Moment hierarchy for the transverse-field Ising ferromagnet on a bond-depleted kagome lattice, J = (−1, −1), h = 1.2

Spins 1/2 with Pauli matrices X, Y, Z sit on an infinite kagome lattice with 1/3 of its bonds removed. Its 2D cell has nine sites (A1 to A6, B1 to B3), and A5(−1,1) is A5 shifted by (−1,1) cells. Each cell's twelve bonds form two symmetry classes:
class 1, J₁ = −1: A1–B1, A2–B2, A3–B1, A4–B3, A5–B3, A6–B2 (making three-site paths)
class 2, J₂ = −1: A1–A2, A1–A5(−1,1), A2–A4(0,1), A3–A4, A3–A6(−1,0), A5–A6 (making hexagons)
H = Σ J ZᵢZⱼ − h Σ Xᵢ counts each bond once, with h = 1.2. Bound the ground-state energy per site, e.

Bounds and proved ranges are rounded outwards (lower ends down, upper ends up). Gaps and percentages come from the printed numbers.

Let z₁, z₂ be the means of ⟨ZZ⟩ over each class and x(A), x(B) those of ⟨X⟩ over each letter's sites. Then e = −(2/3)z₁ − (2/3)z₂ − 0.8 x(A) − 0.4 x(B). Squares give a first bound. Products are symmetrized, so that anticommuting strings cancel, and a string outside H is bounded by ±1.
Call A1 site 0 and B1, A2, A5(−1,1) sites 1 to 3, with T₁ = Z₀Z₁, T₂ = Z₀Z₂+Z₀Z₃ and T₃ = X₀. For V = −1.49 + 0.28 T₁ + 0.42 T₂ + T₃,
  0 ≤ V² = 2.2201 − 0.8344 T₁ − 1.2516 T₂ − 2.98 T₃ + 0.0784 T₁² + 0.2352 T₁T₂ + 0.56 T₁T₃ + 0.1764 T₂² + 0.84 T₂T₃ + T₃².
On average T₁ = z₁, T₂ = 2z₂, T₃ = x(A), T₁² = 1, T₁T₂ ≤ 2, T₁T₃ = 0, T₂² ≤ 4, T₂T₃ = 0 and T₃² = 1, so −0.8344 z₁ − 2.5032 z₂ − 2.98 x(A) ≥ −4.4745.
Call B1 site 0 and A1, A3 sites 1 to 2, with T₁ = Z₀Z₁+Z₀Z₂ and T₂ = X₀. For V = −1.49 + 0.56 T₁ + T₂,
  0 ≤ V² = 2.2201 − 1.6688 T₁ − 2.98 T₂ + 0.3136 T₁² + 1.12 T₁T₂ + T₂².
On average T₁ = 2z₁, T₂ = x(B), T₁² ≤ 4, T₁T₂ = 0 and T₂² = 1, so −3.3376 z₁ − 2.98 x(B) ≥ −4.4745.
Multiplying by 0.2663 and 0.1332 and adding gives e ≥ −1.78757 + R, with the remainder R = 0.00011 z₁ − 0.00007 z₂ − 0.00643 x(A) − 0.00307 x(B) (rounded away from zero). Since z₁ ≥ −1, z₂ ≤ 1, x(A) ≤ 1 and x(B) ≤ 1, R ≥ −0.00968. So e ≥ −1.7973.

Any state bounds e from above. These repeat a unit along the given cell vectors, perhaps with commuting or disjoint gates on top, so that interval arithmetic can evaluate them on the infinite lattice.
optimized unit | repeated by | e ≤
nine unentangled spins | (1,0) (0,1) | −1.6104
nine spins with 12 commuting gates exp(−iθSᶻSᶻ), one a bond, in local axes | (1,0) (0,1) | −1.6183
one 16-site and one 11-site cluster | (1,0) (1,−3) | −1.6173
one 16-site and one 11-site cluster joined by four 4-site, three 3-site and one 2-site gate | (1,1) (1,−2) | −1.6191

The matrix ⟨P†Q⟩ over any list of operators is positive semidefinite in every state. A ground state averaged over symmetries keeps its energy, so entries can be equated under translations and 6 point operations, and many vanish or coincide by spin symmetries and time reversal. Optimizing over the remaining entries, or moments, is a semidefinite program, whose dual certificate is verified in interval arithmetic. Lists are centred on A1 and B1, with 1 included, and reach is the sum of an operator's sites' distances from the centre, in bonds. For example, with A1, B1, A2, A5(−1,1) as sites 0 to 3, the matrix's real part includes
P \ Q | Z₀ | Z₁ | Z₂ | Z₃ | iY₀
Z₀ | 1 | z₁ | z₂ | z₂ | x(A)
Z₁ | z₁ | 1 | ⟨Z₁Z₂⟩ | ⟨Z₁Z₃⟩ | 0
Z₂ | z₂ | ⟨Z₁Z₂⟩ | 1 | ⟨Z₂Z₃⟩ | 0
Z₃ | z₂ | ⟨Z₁Z₃⟩ | ⟨Z₂Z₃⟩ | 1 | 0
iY₀ | x(A) | 0 | 0 | 0 | 1

rung | operators added (how many at each centre) | moments | e ≥ | relative gap to −1.6191 | uncertified z₁, z₂, x(A), x(B) | seconds
1 | X, Y, Z to reach 1 (12+9); H's own bond strings to reach 1 (3+2) | 27 | −1.6943 | 4.6% | 0.73, 0.77, 0.55, 0.64 | <0.1
2 | X, Y, Z to reach 2 (27+21); H's own bond strings to reach 5 (16+14) | 174 | −1.6600 | 2.5% | 0.74, 0.79, 0.50, 0.61 | <0.1
3 | other Pauli strings on bonds to reach 1 (24+16) | 327 | −1.6360 | 1.0% | 0.73, 0.78, 0.49, 0.60 | <0.1
4 | products of spins two steps apart to reach 2 (72+45) | 845 | −1.6285 | 0.58% | 0.73, 0.78, 0.48, 0.60 | 0.4
5 | three-spin products to reach 2 (81+27) | 1067 | −1.6268 | 0.48% | 0.73, 0.78, 0.47, 0.60 | 1
6 | X, Y, Z to reach 3 (48+45); other Pauli strings on bonds to reach 3 (64+48); three-spin products to reach 3 (216+135) | 3973 | −1.6223 | 0.20% | 0.74, 0.79, 0.46, 0.59 | 24
Three-spin products live on connected triples.

Starting from rung 5's −1.6268, each group of operators is either dropped or extended by one shell, and the extensions' gains were used to choose rung 6:
operators | e ≥ if dropped | next reach (how many) | moments | e ≥ if extended
X, Y, Z | −1.6270 | 3 (48+45) | 1978 | −1.6244
H's own bond strings | −1.6278 | 7 (27+26) | 1634 | −1.6267
other Pauli strings on bonds | −1.6272 | 3 (64+48) | 2087 | −1.6251
products of spins two steps apart | −1.6300 | not run | – | –
three-spin products | −1.6285 | 3 (216+135) | 2724 | −1.6242
Dropping products of spins two steps apart costs most, 0.0032 or 42% of that rung's gap. Of the extensions that were run, that of three-spin products gains most, 0.0026 or 34% of that rung's gap. Adding other Pauli strings on bonds gained 0.024 at first, but only 0.0004 of that is lost by dropping them now.

Rung 6 raises the −1.7973 worked out above to −1.6223, with a separate certificate that isn't printed. So −1.6223 ≤ e ≤ −1.6191, which is 0.0087 to 0.0119 below the unentangled state's −1.6104. Quantum Monte Carlo on 900 sites at temperature 1/10 gives an uncertified −1.6191 ± 0.0004. Minimizing and maximizing a mean under rung 5 and e ≤ −1.6191 bounds it too.
symmetry-averaged mean | rung 6, uncertified | best trial state | proved range
z₁ | 0.738 | 0.746 | 0.631 to 0.813
z₂ | 0.795 | 0.806 | 0.689 to 0.864
x(A) | 0.458 | 0.443 | not run
x(B) | 0.585 | 0.575 | 0.469 to 0.710
ZZ on A1–B2 (2 steps) | 0.712 | not run | 0.582 to 0.801
ZZ on A1–A4(0,1) (2 steps) | 0.779 | not run | 0.652 to 0.859
ZZ on A1–A4 (3 steps) | 0.779 | not run | 0.651 to 0.863
ZZ on A1–A3(0,1) (3 steps) | 0.778 | not run | not run
ZZ on A1–B3 (4 steps) | 0.710 | not run | not run

At other values of h, rung 5 and a state with commuting gates, its repeating unit and angles chosen afresh for each row, give these bounds, beside the rung's uncertified means:
h | e ≥ | e ≤ | relative gap | z₁ | z₂ | x(A) | x(B) | ZZ on A1–B2
0.45 | −1.3729 | −1.3728 | 0.0073% | 0.96 | 0.98 | 0.15 | 0.22 | 0.96
0.7 | −1.4299 | −1.4292 | 0.049% | 0.91 | 0.94 | 0.25 | 0.35 | 0.91
0.95 | −1.5137 | −1.5108 | 0.19% | 0.83 | 0.88 | 0.35 | 0.47 | 0.82
1.45 | −1.7715 | −1.7529 | 1.1% | 0.60 | 0.66 | 0.61 | 0.72 | 0.55
1.7 | −1.9479 | −1.9162 | 1.7% | 0.47 | 0.51 | 0.74 | 0.82 | 0.38
2.2 | −2.3687 | −2.3410 | 1.2% | 0.29 | 0.30 | 0.88 | 0.92 | 0.17